Two qubits with YY coupling, and one mode with bond coupling

With Pauli matrices X, Y, Z and an untruncated oscillator a, in units of a's quantum,
H = 0.25(Z₁ + Z₂) + Y₁Y₂ + a†a + 0.8Y₁Y₂(a + a†).
Bound the ground energy E from below, by sums of squares and by constraints on the ground state's moments.

Bounds are rounded outwards (lower ones down, upper ones up). Gaps and percentages come from the printed numbers, unless stated otherwise.

H is real and commutes with Z₁Z₂ and the relabelling (2 → 1, 1 → 2). A Ritz state with up to 10 quanta gives E ≤ −1.70186409, which is S ≈ 0.584 below the uncoupled level at −1.118. Dropping the square A†A with A = 0.8Y₁Y₂ + a leaves −0.64 + 0.25(Z₁ + Z₂) + Y₁Y₂, so E ≥ −1.7581, a gap of 0.096 S.

Any other squares A†A may be dropped too, if what remains acts on the qubits alone. Letting A combine a, a† and qubit operators of the same symmetry gives −1.7062, closing 92% of that gap. Further terms in A, the best pair first, with the runners-up in brackets:
Y₁Y₂a and Y₁Y₂a†: −1.70207, 99.6% closed (in their place, the pair with X₁X₂a would reach about −1.70516 and that with (Z₁a + Z₂a) −1.70612).

Allowing every A that is linear in the oscillator is the same as minimizing ⟨H⟩ over moments of degree 2 with all ⟨A†A⟩ ≥ 0, and gives −1.701891. An eigenstate also has ⟨[H, O]⟩ = 0, which that optimum violates. Of the most violated cases, these four gain most, with shares from unrounded bounds:
[H, Z₁a] = 0.8iX₁Y₂ − Z₁a + 2iX₁Y₂a + 1.6i(X₁Y₂a² + X₁Y₂a†a) has the mean 0.0034. Imposed alone, it closes 7.4% of what is left.
[H, Y₁Y₂a²] = −1.6a − 0.5i(X₁Y₂a² + Y₁X₂a²) − 2Y₁Y₂a² has the mean −0.0023. Imposed alone, it closes 2.8% of what is left.
[H, X₁X₂a²] = 1.6Z₁Z₂a − 2X₁X₂a² + 0.5i(X₁Y₂a² + Y₁X₂a²) has the mean 0.0023. Imposed alone, it closes 2.8% of what is left.
[H, iX₁Y₂a] = 0.8Z₁ + 2Z₁a + 0.5(X₁X₂a − Y₁Y₂a) − iX₁Y₂a + 1.6(Z₁a² + Z₁a†a) has the mean −0.0034. Imposed alone, it closes 2.0% of what is left.
A ground state has ⟨O†[H, O]⟩ ≥ 0 as well, since O cannot lower its energy. One case limits the fourth moment:
O = a²: ⟨1.6Y₁Y₂a†²a + 2a†²a²⟩ ≤ 0.

In the table O runs over the products whose commutator fits the degree, and ⟨Oᵢ†[H, Oⱼ]⟩ is a positive matrix.
constraints | moments | lower bound | gap/S | time
degree 2: squares | 21 | −1.701891 | 4.6e-5 | 10 ms
and [H, O] | 21 | −1.701876 | 2.0e-5 | 20 ms
and O†[H, O] | 21 | −1.701876 | 2.0e-5 | 50 ms
degree 4: squares alone | 50 | −1.701891 | 4.6e-5 | 30 ms
and O†[H, O] for O = a² | 50 | −1.7018676 | 6.0e-6 | 30 ms
and [H, O] | 50 | −1.7018659 | 3.1e-6 | 30 ms
and O†[H, O] | 50 | −1.70186411* | 3.4e-8 | 0.1 s
*Proved, but the solver was too inaccurate to tell whether these constraints give more.
Squares of degree 4 alone gain nothing, as their quartic terms cannot cancel. The solver's residuals are bounded with the ground state's ‖aᵏψ‖ ≤ 0.8ᵏ, which follows from taking those powers for O. Maximizing ⟨H⟩ under the last row's constraints gives E ≤ −1.7018640 with no trial state.

With ⟨H⟩ held below the Ritz bound, the sixth row encloses these moments of the equal mixture of ground states:
moment | first row's optimum (uncertified) | proved
⟨Z₁⟩ | −0.245 | [−0.2451, −0.2450]
⟨Y₁Y₂⟩ | −0.965 | [−0.9651, −0.9650]
⟨Y₁Y₂a⟩ | −0.758 | [−0.7582, −0.7581]
⟨a²⟩ | 0.607 | [0.6065, 0.6066]
⟨a†a⟩ | 0.599 | [0.5987, 0.5988]